13 repelling beads joined by 24 springs

Classical beads a to m move in three dimensions. Each of the springs ab, ac, ae, bc, bl, bm, cd, ck, de, df, dh, ef, em, fg, gh, gi, gm, hi, hk, ij, jk, jl, jm, kl has the energy r²/2, and each of the 78 pairs of beads adds 1/r², r being their distance. Springs can cross. Enclose the lowest energy E₀.

Bounds are rounded outwards (lower ones down, upper ones up), the best c down, and energies in other dimensions up. Gaps come from the printed bounds.

For any w > 0, 1/r² ≥ m(w) − wr²/2 with m = √(2w), and equality at w = 2/r⁴. Giving each pair a weight w leaves Σ m(w) plus a quadratic form in the positions, with the matrix Ω = L − L(w), where L is the springs' graph Laplacian and L(w) that of the weights. So Ω ⪰ 0 proves E₀ ≥ Σ m(w).

Equal weights. The degrees are 3, 4, 4, 4, 4, 3, 4, 4, 3, 4, 4, 3, 4, and det(λ − L) = λ(λ³ − 11λ² + 36λ − 31)²(λ³ − 13λ² + 52λ − 65)². Its lowest nonzero root, 1.3489, must cover the eigenvalue 13w of L(w), so w = 0.1037 (rounded down) and E₀ ≥ 35.52.

Paths. There are 24, 36, 16, 2 pairs at graph distances D = 1, 2, 3, 4. Try w = c/D⁴. By Cauchy–Schwarz a pair's r² is at most D times the sum of r² along a shortest path, so it loads each spring there by c/D³, shared equally among such paths. The loads, divided by c, are
cd ck dh hk: 1 + 4/8 + (19/6)/27 + (3/10)/64 = 1.622
bm em gm jm: 1 + 4/8 + (17/6)/27 + (2/5)/64 = 1.6112
ae bl fg ij: 1 + 3/8 + (25/12)/27 + (1/2)/64 = 1.46
bc de gh jk: 1 + 3/8 + (4/3)/27 + (1/10)/64 = 1.4259
ab ef gi jl: 1 + 2/8 + (17/12)/27 + (2/5)/64 = 1.3087
ac df hi kl: 1 + 2/8 + (7/6)/27 + (3/10)/64 = 1.2979
Loads up to 1 keep Ω ⪰ 0, so c ≈ 0.6165. The unrounded c gives m ≈ 1.1104, 0.2776, 0.1234, 0.0694 and E₀ ≥ 38.75. Testing Ω directly allows c = 0.7613, for 43.06.

Free weights. E is convex in the Gram matrix of the beads, so its minimum in 12 dimensions is easy to find, and its unrounded distances give the best w, here rounded down.
pairs | D | r | w | m
ab ef gi jl | 1 | 1.290 | 0.722 | 1.20167
ac df hi kl | 1 | 1.309 | 0.681 | 1.16705
ae bl fg ij | 1 | 1.386 | 0.542 | 1.04115
bc de gh jk | 1 | 1.336 | 0.626 | 1.11893
bm em gm jm | 1 | 1.473 | 0.424 | 0.92087
cd ck dh hk | 1 | 1.457 | 0.443 | 0.94128
ad cl fh ik | 2 | 1.986 | 0.128 | 0.50596
af al fi il | 2 | 2.603 | 0.0435 | 0.29496
ak cf di hl | 2 | 2.568 | 0.046 | 0.30332
am fm im lm | 2 | 2.022 | 0.119 | 0.48785
bd cj eh gk | 2 | 2.341 | 0.0665 | 0.36469
be bj eg gj | 2 | 1.941 | 0.14 | 0.52915
bg ej | 2 | 2.745 | 0.0352 | 0.26533
bk ce dg hj | 2 | 1.821 | 0.181 | 0.60166
ch dk | 2 | 2.061 | 0.11 | 0.46904
cm dm hm km | 2 | 2.023 | 0.119 | 0.48785
ag bi el fj | 3 | 3.010 | 0.0243 | 0.22045
ah ci dl fk | 3 | 2.970 | 0.0256 | 0.22627
aj bf ei gl | 3 | 2.967 | 0.0257 | 0.22672
bh cg dj ek | 3 | 2.648 | 0.0406 | 0.28496
ai fl | 4 | 3.681 | 0.0108 | 0.14697
Ω has the diagonal 0.589, 1.033, 1.09, 1.09, 1.033, 0.589, 1.033, 1.09, 0.589, 1.033, 1.09, 0.589, 1.352, and exact elimination finds only the positive pivots 0.589, 0.901, 0.612, 0.765, 0.499, 0.238, 0.621, 0.516, 0.173, 0.05, 0.02, 0.008. So E₀ ≥ 45.461. Weights of 14 digits (0.02 s) give 45.511037, and with the best of 150 descents in 3D,
45.511037 ≤ E₀ ≤ 45.511038.

Relative to the upper bound, the gap is 22% with equal weights, 15% with paths, 5.4% with the best c and under 0.0001% with free weights. The relaxed optimum spans 3 dimensions (numerically), with Σx² = 12.7, 12.7, 4.14 along its principal axes. The best energies found in 1D (101.3385) and in 2D (49.7557) obey the same bound.